Second-order bounds on the C4–C7 π bond order in 3,4-dimethylenepyrrole

3,4-Dimethylenepyrrole, C₆H₇N, is the planar ring NH–CH–C(CH₂)–C(CH₂)–CH, numbered 1 to 5 in that order, with C6 on C3 and C7 on C4. The ring atoms lie on a circle in the yz plane, with z pointing from its centre to N1 and numbers increasing from +z towards +y, and outside bonds are radial (120° angles within substituents). Its bonds, and their symmetric copies, are N1–C2 = 1.35, C2–C3 = 1.44, C3–C4 = 1.51, C3–C6 = 1.36, N–H = 1.01 and C–H = 1.09 Å. Ĥ is the Coulomb Hamiltonian of 8 π electrons (42 more are frozen) in 7 orbitals: π₁² π₂² π₃² π₄² of Hartree–Fock (RHF) in cc-pVDZ, and the 3 virtual π combinations closest to the STO-3G space. Its rounded integrals define a finite-basis problem, not the continuum one. Energies are in Eh, with totals counted from E(RHF) = −285.624 Eh. The Fock levels are π₁ −0.580 (50% on N1), π₂ −0.407 (25% each on C3 and C4), π₃ −0.360, π₄ −0.199 (29% each on C2 and C5), π₅ 0.143 (24% each on C6 and C7), π₆ 0.327 (20% each on C2 and C5) and π₇ 0.425 (32% each on C3 and C4). Percentages are uncertified weights of orbitals on atoms and, below, of vectors in excitations i → a of the RHF determinant (only the largest are listed).

ψ is the lowest of 254 ¹A₁ states (in C₂v), and A is the C4–C7 π bond order, ½(u†v + v†u) summed over spin, for their atomic p_x orbitals u and v, averaged over its C₂v images. Operators are projected on these states. Atomic orbitals are the valence STO-3G functions, projected on the active orbitals and Löwdin-orthogonalized. Enclose ⟨A⟩ in ψ with a width quadratic in the error of the trial states φ: configuration interaction truncated by excitation rank. A sharp floor under the second level may be used. Bounds are rounded outwards. Widths are taken from the printed bounds; other table entries, intermediate steps and diagnostics use unrounded values.

As exceptions, shares of the width and ratios quoted in the text come from the printed numbers. The bound s on the sine of φ's angle to ψ is rounded up.

The one-electron matrix of A has the rounded eigenvalues −0.25 (×2), 0 (×3), 0.25 (×2). Filling the unrounded ones from either end with 4 pairs gives A₋ = −1 ≤ A ≤ A₊ = 1. The second ¹A₁ level (34% π₄² → π₅²), rounded down, is β = 0.133. A verified Cholesky factorization of Ĥ − β plus a rank-one term proves that only ψ lies below it (this step needs the whole matrix, and is not timed below). Let E and a be the means in φ, r = (Ĥ − E)φ, σ = ‖r‖ and f = (A − a)φ. By Temple and Eckart, the sine of φ's angle to ψ is at most s = σ/√(σ² + (β − E)²).

For x ⊥ φ, subtracting [Ĥ, |x⟩⟨φ| − |φ⟩⟨x|] from A leaves ⟨A⟩ unchanged since ψ is an eigenstate (the hypervirial theorem). In φ, the mean becomes a′ = a − 2⟨r, x⟩ and the spread ρ = ‖f − Kx‖, where K is Ĥ − E projected off φ. Splitting ψ along and across φ then puts ⟨A⟩ between a′ ∓ 2sρ + s²(A∓ − a′ ∓ 2σ‖x‖), and solving Kx ≈ f removes the term linear in s.

CISDTQ has E = −0.0901 and σ = 0.01464, so s = 0.01464/√(0.01464² + 0.2231²) < 0.0656. It has a = 0.77955, ‖f‖ = 0.3325 and ⟨r, f⟩ = 1.40×10⁻⁵. On f, K has mean 0.54545 and root mean square 0.62360, so the best multiple is x = (0.54545/0.62360²) f = 1.40 f, with ρ = 0.3325×√(1 − (0.54545/0.62360)²) ≈ 0.161. With x minimizing ρ among m vectors f, Kf, …:
m | ms | ρ | ‖x‖ | a′ | 2sρ | lower | upper
0 | – | 0.333 | 0 | 0.77955 | 0.0436 | 0.728 | 0.825
1 | 0.3 | 0.161 | 0.466 | 0.77951 | 0.0211 | 0.750 | 0.802
2 | 0.9 | 0.106 | 0.692 | 0.77861 | 0.0138 | 0.757 | 0.794
4 | 2 | 0.0313 | 0.946 | 0.77943 | 0.00411 | 0.767 | 0.785
8 | 2 | 0.00443 | 0.988 | 0.77933 | 0.000581 | 0.7709 | 0.7810
16 | 3 | 1.85×10⁻⁵ | 0.990 | 0.77932 | 2.43×10⁻⁶ | 0.7715 | 0.7804

At m = 8 the bounds are 0.77933 − 0.000581 − 0.00429×(1.779 + 0.029) and 0.77933 + 0.000581 + 0.00429×(0.221 + 0.029). The two terms in ρ are then 12% of the width, against 90% at m = 0. The last x is 25% π₄ → π₇, 20% π₂ → π₅ and 14% π₃ π₄ → π₅², and its largest contributions to a′ − a are −0.00012 (π₂² π₃² π₄² → π₅² π₆² π₇²), −1.7×10⁻⁵ (π₁ π₂ π₃² π₄² → π₅² π₆² π₇²) and −1.3×10⁻⁵ (π₁² π₃² π₄² → π₅² π₆² π₇²).

Diagonalization gives 0.7792, from which these errors are counted. Each row uses the first m within 15% of its best width, and the last column divides its width by 0.0778, the distance from RHF's 0.8570 to the uncertified true 0.7792 (A₋ or A₊ marks a bound no better than that):
φ | dimension | σ | s | error of a | of the last a′ | width at m = 0 | m used | lower | upper | relative width
RHF | 1 | 0.249 | 0.883 | 0.078 | 0.057 | 2.0 | 0 | A₋ | A₊ | 26
CISD | 49 | 0.0913 | 0.389 | 0.015 | 0.0051 | 0.72 | 8 | 0.48 | 0.85 | 4.8
CISDT | 131 | 0.0873 | 0.373 | 0.012 | 0.0043 | 0.70 | 8 | 0.50 | 0.85 | 4.5
CISDTQ | 218 | 0.0146 | 0.0656 | 0.00030 | 7.9×10⁻⁵ | 0.097 | 8 | 0.7709 | 0.7810 | 0.13
CISDTQ5 | 248 | 0.0133 | 0.0594 | 0.00025 | 5.6×10⁻⁵ | 0.087 | 8 | 0.7723 | 0.7808 | 0.11

For RHF the commutator gains less than 15%. From CISD to CISDTQ5, s falls 6.5-fold, the plain width 8.3-fold and the corrected one 44-fold. The RHF value, 0.85696, is first excluded by CISD, and the best pair of bounds proves that correlation in this space lowers ⟨A⟩ by 0.0765 to 0.0847. Of the uncertified shift, −0.0778, changes of occupation (chiefly π₂ −0.050, π₃ −0.070, π₄ −0.162, π₅ +0.183 and π₆ +0.072) supply −0.0657. The other −0.0121 is off-diagonal, A_pq times the density matrix, with its largest terms from π₃–π₄ (2×0.108×(−0.0253) ≈ −0.0055), π₂–π₅ (2×0.0757×(−0.0293) ≈ −0.0044) and π₄–π₇ (2×0.114×(−0.00784) ≈ −0.0018).